# A lower bound from separate bonds, with squares for the couplings between them: one C–H σ bond and one C–O σ bond of methyloxirane

Methyloxirane (C₃H₆O, SMILES CC1CO1, with its heavy atoms numbered from the left). Bond lengths in Å: C2–O 1.40; C2–H8 1.09. We keep 4 electrons in 4 atom-centred combinations of RHF/6-31G* orbitals, and freeze the other 28. They are 1 = sp(C2→H8), 2 = s(H8), 3 = sp(C2→O), 4 = sp(O→C2). Only the Coulomb integrals (pp|qq) and the larger exchange integrals (pq|pq) are kept, and the mean field of the others is included in h.

H = Σ h_pq E_pq + ½ Σ (pq|rs) (E_pq E_rs − δ_qr E_ps), where E_pq = a†_p↑ a_q↑ + a†_p↓ a_q↓. It is defined by these rounded integrals, in millihartree, with h_pq = h_qp and (pq|rs) = (qp|rs) = (rs|pq). Any others are zero.
h11 = −1936, h22 = −1478, h33 = −1902, h44 = −2012, h12 = −420, h13 = −56, h14 = −48, h23 = −16, h24 = −40, h34 = −440
(11|11) = 834, (11|22) = 504, (11|33) = 652, (11|44) = 382, (22|22) = 804, (22|33) = 377, (22|44) = 265, (33|33) = 775, (33|44) = 518, (44|44) = 986
(13|13) = 65

Proved bounds are rounded outwards, the gaps between them come from the printed numbers, and a number after “at most” is rounded up. Means, estimates and other approximate numbers below are rounded one at a time, so a list of them can miss its exact total in the last digit, and one that shows as zero may just be small. The bounds and gains that are used to compare choices come from unrounded coefficients, so a proof with rounded ones can differ from them. Choices that are combined are tuned again together, so their gains do not simply add.

The aim is to bound the lowest energy E of 4 electrons from below, while solving nothing larger than two orbitals. Write E12 for E_pq with p = 1 and q = 2, n1 = E11, T12 = E12 + E21, d1 = n1 (n1 − 1)/2 for double occupation, and |X|² = X†X.

An exchange integral K = (pq|pq) contributes −½ K n_p n_q − 2K S_p·S_q + K P_pq to H, where S_p is the spin in orbital p and P_pq = (E_pq² + E_qp²)/2 moves a pair. Between fragments, count its first term as part of the Coulomb repulsion.

## Choosing the fragments

Keep together pairs of orbitals that form bonds in the Hartree–Fock state, and give each fragment the number of electrons that it has there, rounded:
A: orbitals 1 and 2, joined by h12 = −420, with two electrons
B: orbitals 3 and 4, joined by h34 = −440, with two electrons
Solving each bond in the mean field of the rest gives occupations near m = (1.1, 0.9, 0.7, 1.3). The potential that these put on each orbital from the other fragments is (930.25, 608.4, 1020.75, 658.7). Measure each fragment's excess of electrons Q, and each bond's dipole D, from them:
QA = n1 + n2 − 2, QB = n3 + n4 − 2
DA = (n1 − n2)/2 − 0.1, DB = (n3 − n4)/2 + 0.3

Then, with the mean field's double counting as the constant,
H = −1570.835 + HA + HB + W − 56 T13 − 48 T14 − 16 T23 − 40 T24 − 130 S1·S3 + 65 P13
HA = −1005.75 n1 − 869.6 n2 + 834 d1 + 804 d2 + 504 n1 n2 − 420 T12
HB = −881.25 n3 − 1353.3 n4 + 775 d3 + 986 d4 + 518 n3 n4 − 440 T34
W = 410.875 QA QB + 174.75 QA DB + 179.75 QB DA + 125.5 DA DB

## A trial state

Each bond's lowest singlet comes from a 3 × 3 matrix. With the electrons created in the order of their orbitals, up before down, the fragments' states are close to
φA = 47|20⟩ + 50|↑↓⟩ − 50|↓↑⟩ + 37|02⟩, with ⟨HA⟩ ≈ −2074.4 and ⟨DA²⟩ ≈ 0.41
φB = 26|20⟩ + 43|↑↓⟩ − 43|↓↑⟩ + 50|02⟩, with ⟨HB⟩ ≈ −2483.1 and ⟨DB²⟩ ≈ 0.39
From the unrounded means, their product Φ has an energy of about −6128.3. Mixing in a little of what the couplings do to it, in amounts that are tuned numerically with the whole of H, gives
ψ = (1 − 0.06 DA DB + 0.03 E13 + 0.02 E14 + 0.01 E24 + 0.02 E31) Φ
and summing exactly over its determinants shows that E ≤ −6130.0.

## A first bound

Each T lies between −2 and 2, so the hops between fragments contribute at least −320. Each P_pq − 2 S_p·S_q is at least −1, as its two parts act on different occupations, so the exchange contributes at least −65. W has only cross terms, and since 2xy ≥ −x² − y², it becomes a sum of squares once enough of each Q² and D² is added. What is added is subtracted from that fragment's Hamiltonian. The amounts are tuned numerically. A Q² costs nothing so long as the fragment still prefers its own number of electrons, but a D² costs its mean value, so the tuning keeps those small.

Completing squares exactly, with the last Q eliminated, confirms that
W + 479 QA² + 511 QB² + 89 DA² + 92 DB² ≥ 0.
Subtract from each fragment's Hamiltonian all the terms that were added for it to complete squares, and also μQ, with μ = −91, which changes nothing as the Q add up to zero. Its lowest levels with each number of electrons, rounded down, are then these.

| fragment | 0 | 1 | 2 | 3 | 4 |
| --- | --- | --- | --- | --- | --- |
| A | −2098.9 | −1955.0 | −2111.7 | −1819.5 | −1831.6 |
| B | −2234.3 | −2237.5 | −2519.7 | −2338.5 | −2506.4 |

Adding the lowest of each gives E ≥ −1570.835 − 320 − 65 − 2111.7 − 2519.7 = −6587.235.

The lower bound is at most 457.3 below the upper bound. Evaluating each nonnegative part in ψ shows where that slack lies.

| part | slack |
| --- | --- |
| the bound on the hops | 318.5 |
| the bound on the exchange | 65.0 |
| the quadratic form | 70.5 |
| fragment A, above its lowest level | 1.8 |
| fragment B, above its lowest level | 1.3 |
| rounding of the total and of the rows above | 0.2 |

## What to improve

The couplings lower the energy from Φ to ψ by only about 1.7, as they act at second order, while this bound pays for them at first order. The cure is to use squares whose large part gives zero on Φ.

For the hops, it may help to use each bond's bonding and antibonding orbitals, which are nearly full and nearly empty unless the bond is stretched. Name them after the bond, with a star for antibonding. Before normalizing, simple ones are
A = (1, 1) and A* = (1, −1) on orbitals 1 and 2, with ⟨nA*⟩ ≈ 0.02 in φA
B = (3, 4) and B* = (4, −3) on orbitals 3 and 4, with ⟨nB*⟩ ≈ 0.01 in φB
Between the normalized orbitals, the hops are
−(568/√50) T(A, B) − (24/√50) T(A, B*) − (152/√50) T(A*, B) − (136/√50) T(A*, B*)

With the best coefficients, better squares would gain this much (computed, not proved).

| better squares for | gain |
| --- | --- |
| the hops as they stand | 194.1 |
| the hops in terms of bonding and antibonding orbitals | 310.2 |
| the exchange | 53.6 |
| the dipoles | 69.2 |

Combined with the exchange and the dipoles, the two ways of treating the hops would gain about 349.2 and 439.4 in all, when tuned together. Treat the hops in terms of bonding and antibonding orbitals, the exchange and the dipoles.

Besides rounding, two things can make a proof fall short: its tuning leaves safety margins, and it doesn't split a coupling between two fragments if either unrounded part would be under a fifth of it.

## Squares for the hops that Pauli's principle blocks

A hop τ T between two nearly full orbitals p and q can hardly act. Summing over spin, |α a_p† − τ a_q†|²/α = τ T_pq + α (2 − n_p) + (τ²/α)(2 − n_q), in which both new terms nearly vanish on Φ. Between two nearly empty orbitals, use |α a_p + τ a_q|²/α in the same way. With α tuned, and rounding up,
−(568/√50) T(A, B) + 69.7(2 − nA) + 92.6(2 − nB) ≥ 0
−(136/√50) T(A*, B*) + 17.1 nA* + 21.7 nB* ≥ 0

## Squares for the charge transfer

Let [Q > 0] and [Q < 0] project on too many and too few electrons in the fragment of orbital p. Removing an electron from p either starts from Q > 0 or ends at Q < 0, so, summing over spin,
|α a_p [Q > 0] + τ a_q|²/α + |α′ a_p† [Q < 0] − τ a_q†|²/α′ = τ T_pq + α n_p [Q > 0] + (τ²/α) n_q + α′ (2 − n_p) [Q < 0] + (τ²/α′)(2 − n_q).
The terms with α and α′ act only on ionized fragments, whose levels have room to come down. A hop's coefficient can be split into a part τ for each of its ends, to use the room in both fragments. With tuned values, and rounding up,
−(24/√50) T(A, B*) + 9.6 nA [QA > 0] + 1.2 nB* + 77(2 − nA) [QA < 0] + 0.2(2 − nB*) ≥ 0
−(47/√50) T(A*, B) + 159 nA* [QA > 0] + 0.3 nB + 20(2 − nA*) [QA < 0] + 2.3(2 − nB) ≥ 0
−(105/√50) T(A*, B) + 38 nB [QB > 0] + 5.9 nA* + 384(2 − nB) [QB < 0] + 0.6(2 − nA*) ≥ 0

## Squares for the exchange

The spin S_p of one orbital in a bond turns the bond's singlet into its triplet. So does the anti-Hermitian spin current S_pq − S_qp, where S_pq = ½ a_p† σ a_q with σ the Pauli matrices. A combination Y of the two annihilates the singlet if, apart from its sign, the current's coefficient is the covalent amplitude divided by the sum of the ionic ones. Rounding that gives
Y1 = S1 − 0.6(S12 − S21)
Y3 = S3 − 0.57(S34 − S43)

For a spin S_r in another fragment, summing over components, |α Y_p + ½ τ S_r|²/α = τ S_p·S_r + α |Y_p|² + (τ²/4α) S_r², and α can grow until an excited level of p's fragment comes down to its ground state. With tuned values, and rounding up,
−77 S1·S3 + 359|Y1|² + 4.2 S3² ≥ 0
−53 S1·S3 + 263|Y3|² + 2.7 S1² ≥ 0

Removing a pair from orbital p, with b_p = a_p↓ a_p↑, either starts from Q > 0 in its fragment or ends at Q < −1. With brackets for the projectors on these, and e_p = 1 − n_p + d_p for an empty orbital, the squares |α b_p [Q > 0] + τ b_q|²/α + |α′ b_p† [Q < −1] + τ b_q†|²/α′ give, after rounding up,
34 P13 + 229 d1 [QA > 0] + 5.1 d3 + 475 e1 [QA < −1] + 2.5 e3 ≥ 0
31 P13 + 329 d3 [QB > 0] + 3 d1 + 294 e3 [QB < −1] + 3.3 e1 ≥ 0

## Squares for the dispersion

Give half of each product of two dipoles to each of its bonds. The terms of W with a dipole are then Σ D V, where the fields are
VA = 179.75 QB + 62.75 DB
VB = 174.75 QA + 62.75 DA
D doesn't vanish on a bond's state φ, but the anti-Hermitian current E_pq − E_qp excites φ in nearly the same way. So R = D + y (E_pq − E_qp) nearly annihilates it, when y minimizes the length of Rφ:
RA = DA − 0.42(E12 − E21), with ⟨|RA|²⟩ ≈ 0.000 in φA
RB = DB − 0.41(E34 − E43), with ⟨|RB|²⟩ ≈ 0.003 in φB
The current drops out of the cross term of the square w |R + V/2w|² = w |R|² + D V + V²/4w, because it commutes with V. That replaces D V by −V²/4w, a polarization energy, and subtracts w |R|² from the bond's Hamiltonian. So w can grow until that brings one of the bond's other levels down to φ. Tuning all the coefficients together gives w = 322 for A and w = 243 for B. What is left of W is its terms with two Q, which we call W′.

## The improved bound

Completing squares exactly, with the last Q eliminated, confirms that
W′ − VA²/1288 − VB²/972 + 301 QA² + 289 QB² + 6 DA² + 5 DB² ≥ 0.
Subtract from each fragment's Hamiltonian all the terms that were added for it to complete squares, and also μQ, with μ = −25, which changes nothing as the Q add up to zero. Its lowest levels with each number of electrons, rounded down, are then these.

| fragment | 0 | 1 | 2 | 3 | 4 |
| --- | --- | --- | --- | --- | --- |
| A | −2070.2 | −2078.6 | −2083.5 | −2077.8 | −1869.2 |
| B | −2483.1 | −2467.0 | −2493.3 | −2486.4 | −2221.0 |

Adding the lowest of each gives E ≥ −1570.835 − 2083.5 − 2493.3 = −6147.635.

The lower bound is at most 17.7 below the upper bound. Evaluating each nonnegative part in ψ shows where that slack lies.

| part | slack |
| --- | --- |
| the squares for T(A, B) | 3.0 |
| the squares for T(A, B*) | 0.3 |
| the squares for T(A*, B) | 0.9 |
| the squares for T(A*, B*) | 0.6 |
| the squares for S1·S3 | 3.0 |
| the squares for P13 | 2.9 |
| the square with RA | 0.4 |
| the square with RB | 1.4 |
| the quadratic form | 1.7 |
| fragment A, above its lowest level | 1.2 |
| fragment B, above its lowest level | 2.3 |

## Result

So, rounding outwards, −6147.7 ≤ E ≤ −6130.0 is proved for this Hamiltonian. The window is 17.7 millihartree wide. Diagonalizing in floating point gives E ≈ −6131.2, which isn't part of the proof.

# The same method for 4 electrons in 4 orbitals of methyloxirane with its C2–O bond stretched to 1.60 Å

Methyloxirane (C₃H₆O, SMILES CC1CO1, with its heavy atoms numbered from the left), with its C2–O bond stretched from 1.40 to 1.60 Å. Bond lengths in Å: C2–H8 1.08. We keep 4 electrons in 4 atom-centred combinations of RHF/6-31G* orbitals, and freeze the other 28. They are 1 = sp(C2→H8), 2 = s(H8), 3 = sp(C2), 4 = p(O). Only the Coulomb integrals (pp|qq) and the larger exchange integrals (pq|pq) are kept, and the mean field of the others is included in h.

H = Σ h_pq E_pq + ½ Σ (pq|rs) (E_pq E_rs − δ_qr E_ps), where E_pq = a†_p↑ a_q↑ + a†_p↓ a_q↓. It is defined by these rounded integrals, in millihartree, with h_pq = h_qp and (pq|rs) = (qp|rs) = (rs|pq). Any others are zero.
h11 = −1795, h22 = −1415, h33 = −1631, h44 = −1679, h12 = −424, h13 = −39, h14 = 47, h23 = −14, h24 = 20, h34 = 219
(11|11) = 834, (11|22) = 508, (11|33) = 615, (11|44) = 314, (22|22) = 814, (22|33) = 369, (22|44) = 236, (33|33) = 663, (33|44) = 424, (44|44) = 805
(13|13) = 63

The aim is to bound the lowest energy E of 4 electrons from below, while solving nothing larger than two orbitals.

## Choosing the fragments

Keep together pairs of orbitals that form bonds in the Hartree–Fock state, and give each fragment the number of electrons that it has there, rounded:
A: orbitals 1 and 2, joined by h12 = −424, with two electrons
B: orbitals 3 and 4, joined by h34 = 219, with two electrons
Solving each bond in the mean field of the rest gives occupations near m = (1.1, 0.9, 0.6, 1.4). The potential that these put on each orbital from the other fragments is (789.7, 551.8, 973.95, 557.8). Measure each fragment's excess of electrons Q, and each bond's dipole D, from them:
QA = n1 + n2 − 2, QB = n3 + n4 − 2
DA = (n1 − n2)/2 − 0.1, DB = (n3 − n4)/2 + 0.4

Then, with the mean field's double counting as the constant,
H = −1365.29 + HA + HB + W − 39 T13 + 47 T14 − 14 T23 + 20 T24 − 126 S1·S3 + 63 P13
HA = −1005.3 n1 − 863.2 n2 + 834 d1 + 814 d2 + 508 n1 n2 − 424 T12
HB = −657.05 n3 − 1121.2 n4 + 663 d3 + 805 d4 + 424 n3 n4 + 219 T34
W = 375.625 QA QB + 201.25 QA DB + 146.25 QB DA + 136.5 DA DB

## A trial state

Each bond's lowest singlet comes from a 3 × 3 matrix. With the electrons created in the order of their orbitals, up before down, the fragments' states are close to
φA = 48|20⟩ + 50|↑↓⟩ − 50|↓↑⟩ + 36|02⟩, with ⟨HA⟩ ≈ −2072.0 and ⟨DA²⟩ ≈ 0.41
φB = 14|20⟩ − 36|↑↓⟩ + 36|↓↑⟩ + 50|02⟩, with ⟨HB⟩ ≈ −1749.2 and ⟨DB²⟩ ≈ 0.32
From the unrounded means, their product Φ has an energy of about −5186.5. Mixing in a little of what the couplings do to it, in amounts that are tuned numerically with the whole of H, gives
ψ = (1 − 0.08 DA DB + 0.03 E13 − 0.02 E14 + 0.02 E31 + 0.02 E32) Φ
and summing exactly over its determinants shows that E ≤ −5188.9.

## A first bound

Each T lies between −2 and 2, so the hops between fragments contribute at least −240. Each P_pq − 2 S_p·S_q is at least −1, as its two parts act on different occupations, so the exchange contributes at least −63.

Completing squares exactly, with the last Q eliminated, confirms that
W + 495 QA² + 369 QB² + 87 DA² + 113 DB² ≥ 0.
Subtract from each fragment's Hamiltonian all the terms that were added for it to complete squares, and also μQ, with μ = −57, which changes nothing as the Q add up to zero. Its lowest levels with each number of electrons, rounded down, are then these.

| fragment | 0 | 1 | 2 | 3 | 4 |
| --- | --- | --- | --- | --- | --- |
| A | −2094.9 | −1937.5 | −2108.5 | −1850.6 | −1923.9 |
| B | −1608.1 | −1649.4 | −1787.4 | −1691.5 | −1772.6 |

Adding the lowest of each gives E ≥ −1365.29 − 240 − 63 − 2108.5 − 1787.4 = −5564.19.

The lower bound is at most 375.3 below the upper bound.

| part | slack |
| --- | --- |
| the bound on the hops | 237.3 |
| the bound on the exchange | 63.1 |
| the quadratic form | 69.6 |
| fragment A, above its lowest level | 2.6 |
| fragment B, above its lowest level | 2.6 |
| rounding of the total and of the rows above | 0.1 |

## What to improve

The couplings lower the energy from Φ to ψ by only about 2.4, as they act at second order, while this bound pays for them at first order.

For the hops, it may help to use each bond's bonding and antibonding orbitals, which are nearly full and nearly empty unless the bond is stretched. Before normalizing, simple ones are
A = (1, 1) and A* = (1, −1) on orbitals 1 and 2, with ⟨nA*⟩ ≈ 0.02 in φA
B = (3, −4) and B* = (4, 3) on orbitals 3 and 4, with ⟨nB*⟩ ≈ 0.04 in φB
Between the normalized orbitals, the hops are
−(427/√50) T(A, B) − (11/√50) T(A, B*) − (183/√50) T(A*, B) − (19/√50) T(A*, B*)

With the best coefficients, better squares would gain this much (computed, not proved).

| better squares for | gain |
| --- | --- |
| the hops as they stand | 144.5 |
| the hops in terms of bonding and antibonding orbitals | 227.8 |
| the exchange | 50.1 |
| the dipoles | 67.1 |

Combined with the exchange and the dipoles, the two ways of treating the hops would gain about 290.4 and 353.3 in all, when tuned together. Treat the hops in terms of bonding and antibonding orbitals, the exchange and the dipoles.

## Squares for the hops that Pauli's principle blocks

With α tuned, and rounding up,
−(427/√50) T(A, B) + 81.8(2 − nA) + 44.6(2 − nB) ≥ 0
−(19/√50) T(A*, B*) + 3.7 nA* + 2 nB* ≥ 0

## Squares for the charge transfer

With tuned values, and rounding up,
−(11/√50) T(A, B*) + 5.7 nA [QA > 0] + 0.5 nB* + 26(2 − nA) [QA < 0] + 0.1(2 − nB*) ≥ 0
−(111/√50) T(A*, B) + 219 nA* [QA > 0] + 1.2 nB + 53(2 − nA*) [QA < 0] + 4.7(2 − nB) ≥ 0
−(72/√50) T(A*, B) + 15 nB [QB > 0] + 7 nA* + 148(2 − nB) [QB < 0] + 0.8(2 − nA*) ≥ 0

## Squares for the exchange

The spin S_p of one orbital in a bond turns the bond's singlet into its triplet. So does the anti-Hermitian spin current S_pq − S_qp, where S_pq = ½ a_p† σ a_q with σ the Pauli matrices. A combination Y of the two annihilates the singlet if, apart from its sign, the current's coefficient is the covalent amplitude divided by the sum of the ionic ones. Rounding that gives
Y1 = S1 − 0.6(S12 − S21)
Y3 = S3 + 0.56(S34 − S43)

With tuned values, and rounding up,
−82 S1·S3 + 308|Y1|² + 5.5 S3² ≥ 0
−44 S1·S3 + 197|Y3|² + 2.5 S1² ≥ 0

Removing a pair from orbital p, with b_p = a_p↓ a_p↑, either starts from Q > 0 in its fragment or ends at Q < −1. With brackets for the projectors on these, and e_p = 1 − n_p + d_p for an empty orbital, the squares |α b_p [Q > 0] + τ b_q|²/α + |α′ b_p† [Q < −1] + τ b_q†|²/α′ give
33 P13 + 161 d1 [QA > 0] + 6.8 d3 + 397 e1 [QA < −1] + 2.8 e3 ≥ 0
30 P13 + 273 d3 [QB > 0] + 3.3 d1 + 274 e3 [QB < −1] + 3.3 e1 ≥ 0

## Squares for the dispersion

The terms of W with a dipole are then Σ D V, where the fields are
VA = 146.25 QB + 68.25 DB
VB = 201.25 QA + 68.25 DA
D doesn't vanish on a bond's state φ, but the anti-Hermitian current E_pq − E_qp excites φ in nearly the same way. So R = D + y (E_pq − E_qp) nearly annihilates it, when y minimizes the length of Rφ:
RA = DA − 0.41(E12 − E21), with ⟨|RA|²⟩ ≈ 0.001 in φA
RB = DB + 0.36(E34 − E43), with ⟨|RB|²⟩ ≈ 0.011 in φB
Tuning all the coefficients together gives w = 343 for A and w = 195 for B.

## The improved bound

Completing squares exactly, with the last Q eliminated, confirms that
W′ − VA²/1372 − VB²/780 + 314 QA² + 240 QB² + 10 DA² + 6 DB² ≥ 0.
Subtract from each fragment's Hamiltonian all the terms that were added for it to complete squares, and also μQ, with μ = −41, which changes nothing as the Q add up to zero. Its lowest levels with each number of electrons, rounded down, are then these.

| fragment | 0 | 1 | 2 | 3 | 4 |
| --- | --- | --- | --- | --- | --- |
| A | −2065.1 | −2075.6 | −2082.8 | −2072.9 | −1869.7 |
| B | −1745.8 | −1756.8 | −1763.0 | −1757.4 | −1619.9 |

Adding the lowest of each gives E ≥ −1365.29 − 2082.8 − 1763 = −5211.09.

The lower bound is at most 22.2 below the upper bound.

| part | slack |
| --- | --- |
| the squares for T(A, B) | 3.7 |
| the squares for T(A, B*) | 0.1 |
| the squares for T(A*, B) | 2.6 |
| the squares for T(A*, B*) | 0.2 |
| the squares for S1·S3 | 3.4 |
| the squares for P13 | 3.2 |
| the square with RA | 0.4 |
| the square with RB | 3.5 |
| the quadratic form | 2.7 |
| fragment A, above its lowest level | 0.6 |
| fragment B, above its lowest level | 1.6 |
| rounding of the total and of the rows above | 0.2 |

## Result

So, rounding outwards, −5211.1 ≤ E ≤ −5188.9 is proved for this Hamiltonian. The window is 22.2 millihartree wide. Diagonalizing in floating point gives E ≈ −5190.5, which isn't part of the proof.

# The same method for 4 electrons in 4 orbitals of methyloxirane with its C2–O bond stretched to 2.00 Å

Methyloxirane (C₃H₆O, SMILES CC1CO1, with its heavy atoms numbered from the left), with its C2–O bond stretched from 1.40 to 2.00 Å. Bond lengths in Å: C2–H8 1.08. We keep 4 electrons in 4 atom-centred combinations of RHF/6-31G* orbitals, and freeze the other 28. They are 1 = sp(C2→H8), 2 = s(H8), 3 = p(C2), 4 = p(O). Only the Coulomb integrals (pp|qq) and the larger exchange integrals (pq|pq) are kept, and the mean field of the others is included in h.

H = Σ h_pq E_pq + ½ Σ (pq|rs) (E_pq E_rs − δ_qr E_ps), where E_pq = a†_p↑ a_q↑ + a†_p↓ a_q↓. It is defined by these rounded integrals, in millihartree, with h_pq = h_qp and (pq|rs) = (qp|rs) = (rs|pq). Any others are zero.
h11 = −1690, h22 = −1369, h33 = −1502, h44 = −1525, h12 = −422, h13 = −6, h14 = 25, h23 = −14, h24 = 12, h34 = 126
(11|11) = 832, (11|22) = 509, (11|33) = 604, (11|44) = 253, (22|22) = 818, (22|33) = 370, (22|44) = 209, (33|33) = 597, (33|44) = 312, (44|44) = 739
(13|13) = 66

The aim is to bound the lowest energy E of 4 electrons from below, while solving nothing larger than two orbitals.

## Choosing the fragments

Keep together pairs of orbitals that form bonds in the Hartree–Fock state, and give each fragment the number of electrons that it has there, rounded:
A: orbitals 1 and 2, joined by h12 = −422, with two electrons
B: orbitals 3 and 4, joined by h34 = 126, with two electrons
Solving each bond in the mean field of the rest gives occupations near m = (1.1, 0.9, 0.4, 1.6). The potential that these put on each orbital from the other fragments is (633.2, 482.4, 961.1, 466.4). Measure each fragment's excess of electrons Q, and each bond's dipole D, from them:
QA = n1 + n2 − 2, QB = n3 + n4 − 2
DA = (n1 − n2)/2 − 0.1, DB = (n3 − n4)/2 + 0.6

Then, with the mean field's double counting as the constant,
H = −1130.68 + HA + HB + W − 6 T13 + 25 T14 − 14 T23 + 12 T24 − 132 S1·S3 + 66 P13
HA = −1056.8 n1 − 886.6 n2 + 832 d1 + 818 d2 + 509 n1 n2 − 422 T12
HB = −540.9 n3 − 1058.6 n4 + 597 d3 + 739 d4 + 312 n3 n4 + 126 T34
W = 350.75 QA QB + 239.5 QA DB + 122.5 QB DA + 157 DA DB

## A trial state

Each bond's lowest singlet comes from a 3 × 3 matrix. With the electrons created in the order of their orbitals, up before down, the fragments' states are close to
φA = 49|20⟩ + 50|↑↓⟩ − 50|↓↑⟩ + 36|02⟩, with ⟨HA⟩ ≈ −2145.7 and ⟨DA²⟩ ≈ 0.41
φB = 7|20⟩ − 30|↑↓⟩ + 30|↓↑⟩ + 50|02⟩, with ⟨HB⟩ ≈ −1528.8 and ⟨DB²⟩ ≈ 0.27
From the unrounded means, their product Φ has an energy of about −4805.0. Mixing in a little of what the couplings do to it, in amounts that are tuned numerically with the whole of H, gives
ψ = (1 − 0.1 DA DB) Φ
and summing exactly over its determinants shows that E ≤ −4806.9.

## A first bound

Each T lies between −2 and 2, so the hops between fragments contribute at least −114. Each P_pq − 2 S_p·S_q is at least −1, as its two parts act on different occupations, so the exchange contributes at least −66.

Completing squares exactly, with the last Q eliminated, confirms that
W + 491 QA² + 274 QB² + 94 DA² + 146 DB² ≥ 0.
Subtract from each fragment's Hamiltonian all the terms that were added for it to complete squares, and also μQ, with μ = −103, which changes nothing as the Q add up to zero. Its lowest levels with each number of electrons, rounded down, are then these.

| fragment | 0 | 1 | 2 | 3 | 4 |
| --- | --- | --- | --- | --- | --- |
| A | −2171.0 | −2018.9 | −2185.1 | −1912.1 | −1959.8 |
| B | −1354.6 | −1478.5 | −1571.5 | −1528.4 | −1557.6 |

Adding the lowest of each gives E ≥ −1130.68 − 114 − 66 − 2185.1 − 1571.5 = −5067.28.

The lower bound is at most 260.4 below the upper bound.

| part | slack |
| --- | --- |
| the bound on the hops | 114.0 |
| the bound on the exchange | 66.0 |
| the quadratic form | 74.6 |
| fragment A, above its lowest level | 2.0 |
| fragment B, above its lowest level | 3.8 |

## What to improve

The couplings lower the energy from Φ to ψ by only about 1.9, as they act at second order, while this bound pays for them at first order.

For the hops, it may help to use each bond's bonding and antibonding orbitals, which are nearly full and nearly empty unless the bond is stretched. Before normalizing, simple ones are
A = (1, 1) and A* = (1, −1) on orbitals 1 and 2, with ⟨nA*⟩ ≈ 0.02 in φA
B = (1, −2) and B* = (2, 1) on orbitals 3 and 4, with ⟨nB*⟩ ≈ 0.03 in φB
Between the normalized orbitals, the hops are
−(94/√10) T(A, B) − (3/√10) T(A, B*) − (18/√10) T(A*, B) + (29/√10) T(A*, B*)

With the best coefficients, better squares would gain this much (computed, not proved).

| better squares for | gain |
| --- | --- |
| the hops as they stand | 80.5 |
| the hops in terms of bonding and antibonding orbitals | 109.5 |
| the exchange | 50.4 |
| the dipoles | 68.0 |

Combined with the exchange and the dipoles, the two ways of treating the hops would gain about 210.4 and 234.1 in all, when tuned together. Treat the hops in terms of bonding and antibonding orbitals, the exchange and the dipoles.

## Squares for the hops that Pauli's principle blocks

With α tuned, and rounding up,
−(94/√10) T(A, B) + 37(2 − nA) + 23.9(2 − nB) ≥ 0
(29/√10) T(A*, B*) + 14 nA* + 6.1 nB* ≥ 0

## Squares for the charge transfer

With tuned values, and rounding up,
−(3/√10) T(A, B*) + 9.4 nB* [QB > 0] + 0.1 nA + 3.6(2 − nB*) [QB < 0] + 0.3(2 − nA) ≥ 0
−(6/√10) T(A*, B) + 88 nA* [QA > 0] + 0.1 nB + 4.1(2 − nA*) [QA < 0] + 0.9(2 − nB) ≥ 0
−(12/√10) T(A*, B) + 4.6 nB [QB > 0] + 3.2 nA* + 105(2 − nB) [QB < 0] + 0.2(2 − nA*) ≥ 0

## Squares for the exchange

The spin S_p of one orbital in a bond turns the bond's singlet into its triplet. So does the anti-Hermitian spin current S_pq − S_qp, where S_pq = ½ a_p† σ a_q with σ the Pauli matrices. A combination Y of the two annihilates the singlet if, apart from its sign, the current's coefficient is the covalent amplitude divided by the sum of the ionic ones. Rounding that gives
Y1 = S1 − 0.59(S12 − S21)

With tuned values, and rounding up,
−132 S1·S3 + 508|Y1|² + 8.6 S3² ≥ 0

Removing a pair from orbital p, with b_p = a_p↓ a_p↑, either starts from Q > 0 in its fragment or ends at Q < −1. With brackets for the projectors on these, and e_p = 1 − n_p + d_p for an empty orbital, the squares |α b_p [Q > 0] + τ b_q|²/α + |α′ b_p† [Q < −1] + τ b_q†|²/α′ give
66 P13 + 308 d1 [QA > 0] + 14.2 d3 + 574 e1 [QA < −1] + 7.6 e3 ≥ 0

## Squares for the dispersion

The terms of W with a dipole are then Σ D V, where the fields are
VA = 122.5 QB + 78.5 DB
VB = 239.5 QA + 78.5 DA
D doesn't vanish on a bond's state φ, but the anti-Hermitian current E_pq − E_qp excites φ in nearly the same way. So R = D + y (E_pq − E_qp) nearly annihilates it, when y minimizes the length of Rφ:
RA = DA − 0.42(E12 − E21), with ⟨|RA|²⟩ ≈ 0.001 in φA
RB = DB + 0.31(E34 − E43), with ⟨|RB|²⟩ ≈ 0.023 in φB
Tuning all the coefficients together gives w = 298 for A and w = 171 for B.

## The improved bound

Completing squares exactly, with the last Q eliminated, confirms that
W′ − VA²/1192 − VB²/684 + 339 QA² + 230 QB² + 17 DA² + 8 DB² ≥ 0.
Subtract from each fragment's Hamiltonian all the terms that were added for it to complete squares, and also μQ, with μ = −62, which changes nothing as the Q add up to zero. Its lowest levels with each number of electrons, rounded down, are then these.

| fragment | 0 | 1 | 2 | 3 | 4 |
| --- | --- | --- | --- | --- | --- |
| A | −2140.4 | −2150.0 | −2155.9 | −2147.6 | −1954.6 |
| B | −1382.9 | −1541.8 | −1546.2 | −1542.2 | −1530.1 |

Adding the lowest of each gives E ≥ −1130.68 − 2155.9 − 1546.2 = −4832.78.

The lower bound is at most 25.9 below the upper bound.

| part | slack |
| --- | --- |
| the squares for T(A, B) | 1.7 |
| the squares for T(A, B*) | 0.2 |
| the squares for T(A*, B) | 0.7 |
| the squares for T(A*, B*) | 0.5 |
| the squares for S1·S3 | 2.7 |
| the squares for P13 | 4.5 |
| the square with RA | 0.6 |
| the square with RB | 6.2 |
| the quadratic form | 4.0 |
| fragment A, above its lowest level | 1.6 |
| fragment B, above its lowest level | 3.1 |
| rounding of the total and of the rows above | 0.1 |

## Result

So, rounding outwards, −4832.8 ≤ E ≤ −4806.9 is proved for this Hamiltonian. The window is 25.9 millihartree wide. Diagonalizing in floating point gives E ≈ −4808.4, which isn't part of the proof.